A sum of squares for the transverse-field Ising model on an open chain of seven sites

Each site has a spin ½ with Pauli matrices X, Y, Z, and a string is a product of these. Enclose the lowest eigenvalue E₀ of
  (a) H = −3Z₁Z₂ − 2Z₂Z₃ − Z₃Z₄ − Z₄Z₅ − 2Z₅Z₆ − 3Z₆Z₇ − X₁ − 3X₂ − X₃ − 3X₄ − X₅ − 3X₆ − X₇
  (b) H = 4Z₁Z₂ + 2Z₂Z₃ + Z₃Z₄ + Z₄Z₅ + 2Z₅Z₆ + 4Z₆Z₇ − 4X₁ − 5X₂ − 5X₃ − 2X₄ − 5X₅ − 5X₆ − 4X₇

Bounds are rounded outwards (lower ones down, upper ones up). Unless stated otherwise, percentages come from the rounded numbers as printed.

(a) Giving each term its own lowest eigenvalue, E₀ ≥ −25. The aim is to write the energy as a constant plus squares A†A, whose means cannot be negative. H is unchanged by the site permutation (1 7)(2 6)(3 5). Average the ground state over the group that this generates, and write ≃ between operators that then have equal means. Then H ≃ −6Z₁Z₂ − 4Z₂Z₃ − 2Z₃Z₄ − 2X₁ − 6X₂ − 2X₃ − 3X₄. In A†A, two strings with real coefficients leave a cross term only if they commute, and a relative factor i reverses that. Take
  A₁ = Z₂Z₃ − 4X₁ + 6X₂ + 3iY₂Z₃ − 2Z₁Z₃
    A₁†A₁ = 66 − 8X₁Z₂Z₃ + 6X₂ − 4Z₁Z₂ − 48X₁X₂ − 36Z₂Z₃ − 24Z₁X₂Z₃
  A₂ = 10 − 6Z₁Z₂ − Z₂Z₃ − 2X₁ − 6X₂ − iY₂Z₃
    A₂†A₂ = 178 − 120Z₁Z₂ − 32Z₂Z₃ − 40X₁ − 118X₂ + 12Z₁Z₃ + 12Z₁X₂Z₃ + 4X₁Z₂Z₃ + 24X₁X₂
  A₃ = 5 − 3Z₅Z₆ − 4X₅ − Z₅Z₇
    A₃² = 51 − 30Z₅Z₆ − 40X₅ − 10Z₅Z₇ + 6Z₆Z₇ ≃ 51 − 30Z₂Z₃ − 40X₃ − 10Z₁Z₃ + 6Z₁Z₂
  A₄ = 4Z₄ − 2Z₅ − 3iY₄
    A₄†A₄ = 29 − 16Z₄Z₅ − 24X₄ ≃ 29 − 16Z₃Z₄ − 24X₄
Let W = A₁†A₁ + 2A₂†A₂ + 2A₃² + 5A₄†A₄, and compare it with the energy term by term:
operator | coefficient in W | in 40H
Z₁Z₂ | −4 + 2·(−120) + 2·6 = −232 | −240
Z₂Z₃ | −36 + 2·(−32) + 2·(−30) = −160 | −160
Z₃Z₄ | 5·(−16) = −80 | −80
X₁ | 2·(−40) = −80 | −80
X₂ | 6 + 2·(−118) = −230 | −240
X₃ | 2·(−40) = −80 | −80
X₄ | 5·(−24) = −120 | −120
X₁Z₂Z₃ | −8 + 2·4 = 0 | 0
X₁X₂ | −48 + 2·24 = 0 | 0
Z₁X₂Z₃ | −24 + 2·12 = 0 | 0
Z₁Z₃ | 2·12 + 2·(−10) = 4 | 0
1 | 66 + 2·178 + 2·51 + 5·29 = 669 | 0
So 40H ≃ W − 669 − 8Z₁Z₂ − 10X₂ − 4Z₁Z₃. As ⟨W⟩ ≥ 0 and no string's mean exceeds 1 in size, E₀ ≥ (−669 − 8 − 10 − 4)/40 = −17.275.

For an upper bound, take these blocks side by side (unnormalized, with Z = 1 on ↑):
  7|↑↑↑⟩ + 2|↑↑↓⟩ + 2|↑↓↑⟩ + |↑↓↓⟩ + 2|↓↑↑⟩ + |↓↑↓⟩ + 2|↓↓↑⟩ + 3|↓↓↓⟩ on sites 1, 2 and 3, with ⟨X₁⟩ = ⟨X₂⟩ = ⟨Z₃⟩ = 23/38, ⟨X₃⟩ = 12/19, ⟨Z₁Z₂⟩ = 14/19, ⟨Z₂Z₃⟩ = 25/38
  3|↑⟩ + 2|↓⟩ on site 4, with ⟨X₄⟩ = 12/13, ⟨Z₄⟩ = 5/13
  7|↑↑↑⟩ + 2|↑↑↓⟩ + 2|↑↓↑⟩ + 2|↑↓↓⟩ + 2|↓↑↑⟩ + |↓↑↓⟩ + |↓↓↑⟩ + 3|↓↓↓⟩ on sites 5, 6 and 7, with ⟨X₅⟩ = 12/19, ⟨Z₅⟩ = ⟨X₆⟩ = ⟨X₇⟩ = 23/38, ⟨Z₅Z₆⟩ = 25/38, ⟨Z₆Z₇⟩ = 14/19
A term's mean is the product of its parts' means in the blocks. This gives ⟨H⟩ = −3·(14/19) − 2·(25/38) − (23/38)·(5/13) − (5/13)·(23/38) − 2·(25/38) − 3·(14/19) − 23/38 − 3·(23/38) − 12/19 − 3·(12/13) − 12/19 − 3·(23/38) − 23/38 = −4049/247 ≤ −16.3927.

Hence −17.275 ≤ E₀ ≤ −16.3927, a gap of 5.4% of the trial energy's depth below the spectrum's mean (at 0). Numerically (uncertified) E₀ ≈ −16.6850, so the lower bound has 67% of the slack. Of the unrounded lower bound's slack in the ground state, in shares rounded to add up, the squares in turn hold 4%, 2%, 21%, 42%, and the leftover terms 31%.

(b) Term by term, E₀ ≥ −44. Average as before. Then H ≃ 8Z₁Z₂ + 4Z₂Z₃ + 2Z₃Z₄ − 8X₁ − 10X₂ − 10X₃ − 2X₄. Take
  A₁ = 11 + 3Z₂Z₃ − 12X₂ + 4iY₁Z₂ − Z₂Z₄
    A₁†A₁ = 291 + 66Z₂Z₃ − 264X₂ − 22Z₂Z₄ − 6Z₃Z₄ − 96Y₁Y₂
  A₂ = 4 + Z₄Z₅ + Z₅Z₆ − 4X₅
    A₂² = 34 + 8Z₄Z₅ + 8Z₅Z₆ − 32X₅ + 2Z₄Z₆ ≃ 34 + 8Z₃Z₄ + 8Z₂Z₃ − 32X₃ + 2Z₂Z₄
  A₃ = 3Z₁ + 2Z₂ − 2iY₁ − iY₂
    A₃†A₃ = 18 + 12Z₁Z₂ − 12X₁ − 4X₂ + 4Y₁Y₂
Let W = A₁†A₁ + 10A₂² + 24A₃†A₃:
operator | in W | in 36H
Z₁Z₂ | 24·12 = 288 | 288
Z₂Z₃ | 66 + 10·8 = 146 | 144
Z₃Z₄ | −6 + 10·8 = 74 | 72
X₁ | 24·(−12) = −288 | −288
X₂ | −264 + 24·(−4) = −360 | −360
X₃ | 10·(−32) = −320 | −360
X₄ | 0 | −72
Z₂Z₄ | −22 + 10·2 = −2 | 0
Y₁Y₂ | −96 + 24·4 = 0 | 0
1 | 291 + 10·34 + 24·18 = 1063 | 0
So 36H ≃ W − 1063 − 2Z₂Z₃ − 2Z₃Z₄ − 40X₃ − 72X₄ + 2Z₂Z₄. Thus E₀ ≥ (−1063 − 2 − 2 − 40 − 72 − 2)/36 = −1181/36 ≥ −32.8056.

For an upper bound, take these blocks side by side:
  3|↑↑↑⟩ + 3|↑↑↓⟩ + 5|↑↓↑⟩ + 4|↑↓↓⟩ + 4|↓↑↑⟩ + 5|↓↑↓⟩ + 3|↓↓↑⟩ + 3|↓↓↓⟩ on sites 1, 2 and 3, with ⟨X₁⟩ = ⟨X₂⟩ = 54/59, ⟨X₃⟩ = 58/59, ⟨Z₃⟩ = 0, ⟨Z₁Z₂⟩ = −23/59, ⟨Z₂Z₃⟩ = −9/59
  |↑⟩ + |↓⟩ on site 4, with ⟨X₄⟩ = 1, ⟨Z₄⟩ = 0
  3|↑↑↑⟩ + 4|↑↑↓⟩ + 5|↑↓↑⟩ + 3|↑↓↓⟩ + 3|↓↑↑⟩ + 5|↓↑↓⟩ + 4|↓↓↑⟩ + 3|↓↓↓⟩ on sites 5, 6 and 7, with ⟨X₅⟩ = 58/59, ⟨Z₅⟩ = 0, ⟨X₆⟩ = ⟨X₇⟩ = 54/59, ⟨Z₅Z₆⟩ = −9/59, ⟨Z₆Z₇⟩ = −23/59
This gives ⟨H⟩ = 4·(−23/59) + 2·(−9/59) + 2·(−9/59) + 4·(−23/59) − 4·(54/59) − 5·(54/59) − 5·(58/59) − 2 − 5·(58/59) − 5·(54/59) − 4·(54/59) = −1890/59 ≤ −32.0338.

Hence −32.8056 ≤ E₀ ≤ −32.0338, a gap of 2.4% of the trial energy's depth below the spectrum's mean (at 0). Numerically E₀ ≈ −32.2783, so the lower bound has 68% of the slack. The squares hold 15%, 16%, 17%, and the leftover terms 52%.